Closed-form bounds for a C₂₄H₁₆ hydrocarbon with five hexagons in the Hubbard model

The molecule is C₂₄H₁₆, with the SMILES C=Cc1ccc(-c2ccc3ccc4cccc5ccc2c3c45)cc1. Its 24 carbons, numbered in that order, have one π orbital each, and the 28 bonds are 1–2–…–22, 23–24, 3–24, 6–23, 7–20, 10–21, 13–22 and 17–22. The Hamiltonian is H = −t Σ hᵢⱼ + U Σ nᵢ↑nᵢ↓, where hᵢⱼ = Σσ (c†ᵢσ cⱼσ + h.c.) hops along a bond. Here t = 1 and U = 2.4, so energies are in units of t.

We bracket E₀, the lowest energy of this finite lattice model with 24 π electrons, from the bond graph and its spectrum. Working figures are rounded, while bounds come from interval arithmetic.

Bounds are rounded outwards (lower ones down, upper ones up), and working figures to the nearest. Gaps and percentages come from the printed bounds.

The graph is bipartite, with the 12 atoms 1, 3, 5, 7, 9, 11, 13, 15, 17, 19, 21 and 23 on one sublattice and 12 on the other, so by Lieb's theorem the ground state has spin 0. Its adjacency matrix A has no zero eigenvalues, and the eigenvalues are ±x, where y = x² solves y¹² − 28y¹¹ + 337y¹⁰ − … + 144 = 0. So x = 2.5632, 2.2526, 2, 1.8199, 1.5904, 1.3047, 1.1796, 1 (twice), 0.8918, 0.6957 and 0.3760. Dropping the repulsion gives E₀ ≥ −2Σx ≥ −33.348.

Langer and Mattis's bound splits H − 14.4 by spin, into two copies of Tσ + 0.6Σsᵢ(nᵢσ − ½), where Tσ is one spin's hopping and sᵢ = 2nᵢ,−σ − 1 = ±1 is conserved. With s the diagonal matrix of those signs, each is at least −½tr√(A² + 0.36 − 0.6(As + sA)). Changing sign on one sublattice reverses only the last term, so by concavity it can be dropped:
E₀ ≥ 14.4 − tr√(A² + 0.36) ≈ 14.4 − 2(2.6325 + 2.3311 + 2.0881 + 1.9163 + 1.6998 + 1.4361 + 1.3234 + 2×1.1662 + 1.0749 + 0.9187 + 0.7081) = −22.5228, and the certified bound is E₀ ≥ −22.523.

Counting closed walks avoids the eigenvalues. From tr A² = 56, Jensen's inequality gives E₀ ≥ 14.4 − 24√(7/3 + 0.36) ≥ −24.988. The graph has 28 bonds, 41 two-bond paths, 61 three-bond paths, nine three-armed stars and five 6-cycles, so tr A⁴ = 2×28 + 4×41 = 220 and tr A⁶ = 2×28 + 12×41 + 6×61 + 12×9 + 12×5 = 1082. The Gauss rule with these moments of y = x² has nodes at the roots of 134y² − 853y + 762, 1.0748 and 5.2909, with weights 16.8358 and 7.1642. It can only overestimate √(y + 0.36), whose fourth derivative is negative, so E₀ ≥ −22.797, which recovers 89% of the 2.465 that Jensen lost.

For upper bounds, let the two spins fill the negative levels of −A with opposite staggered potentials ±Δ. At Δ = 0.4, with ω = √(x² + Δ²), each eigenvalue ±x contributes −x²/ω to the hopping energy and Δ/ω to the total staggered moment.

x | eigenvalues | ω | x²/ω | Δ/ω
2.5632 | 2 | 2.5942 | 2.5326 | 0.1542
2.2526 | 2 | 2.2878 | 2.2179 | 0.1748
2.0000 | 2 | 2.0396 | 1.9612 | 0.1961
1.8199 | 2 | 1.8633 | 1.7775 | 0.2147
1.5904 | 2 | 1.6399 | 1.5424 | 0.2439
1.3047 | 2 | 1.3646 | 1.2474 | 0.2931
1.1796 | 2 | 1.2456 | 1.1171 | 0.3211
1.0000 | 4 | 1.0770 | 0.9285 | 0.3714
0.8918 | 2 | 0.9774 | 0.8137 | 0.4092
0.6957 | 2 | 0.8025 | 0.6031 | 0.4984
0.3760 | 2 | 0.5490 | 0.2575 | 0.7286

The hopping energy is −31.8548, and the moment per atom is m = 0.33141. Each atom's double occupancy is (1 − mᵢ²)/4, and uneven moments only lower the total, so this spin-density wave's repulsion is at most 14.4(1 − m²) ≈ 12.8184, and E₀ ≤ −19.036. A self-consistent unrestricted determinant reaches −19.081, with |n↑ − n↓| = 0.60 (1), 0.45 (2), 0.38 (14, 16), 0.37 (9, 12, 18), 0.36 (11, 19), 0.35 (4, 24), 0.34 (5, 8, 23), 0.32 (7), 0.31 (15), 0.29 (3), 0.28 (6), 0.25 (10, 20), 0.24 (13, 17) and 0.22 (21, 22) on the atoms in brackets.

The free determinant Φ can also be mixed with Σ(nᵢ↑ − ½)(nᵢ↓ − ½)Φ. Φ's bond orders pᵢⱼ = (sign A)ᵢⱼ run from 0.400 on 6–7 to 0.905 on 1–2. Before rounding, they have Σp⁴ = 4.369 over all pairs and Σp³ = 6.516 over bonds. By Wick's theorem the new state has norm² v = (24 + 2×4.369)/16 = 2.046, and lies (33.348 + 2×6.516)/(4v) = 5.667 above Φ. This two-state mixture has about −18.948 + 2.8335 − √(2.8335² + 5.76v), and gives E₀ ≤ −20.565.

With the two-state mixture, −22.523 ≤ E₀ ≤ −20.565, a gap of 9.5% of that state's binding energy from separate atoms. Redoing the closed-form constructions at other U, with Δ retuned (to 0, the free determinant, for U ≤ 2), gives:

U | E₀ ≥ | ≤ spin-density wave | ≤ two-state mixture | gap to the best of these
0.5 | −30.524 | −30.347 | −30.436 | 0.29%
1 | −28.035 | −27.347 | −27.688 | 1.3%
2 | −23.909 | −21.347 | −22.540 | 6.1%
4 | −18.105 | −12.836 | −12.899 | 40%
8 | −11.752 | −6.834 | 5.697 | 72%
16 | −6.626 | −3.478 | 42.424 | 91%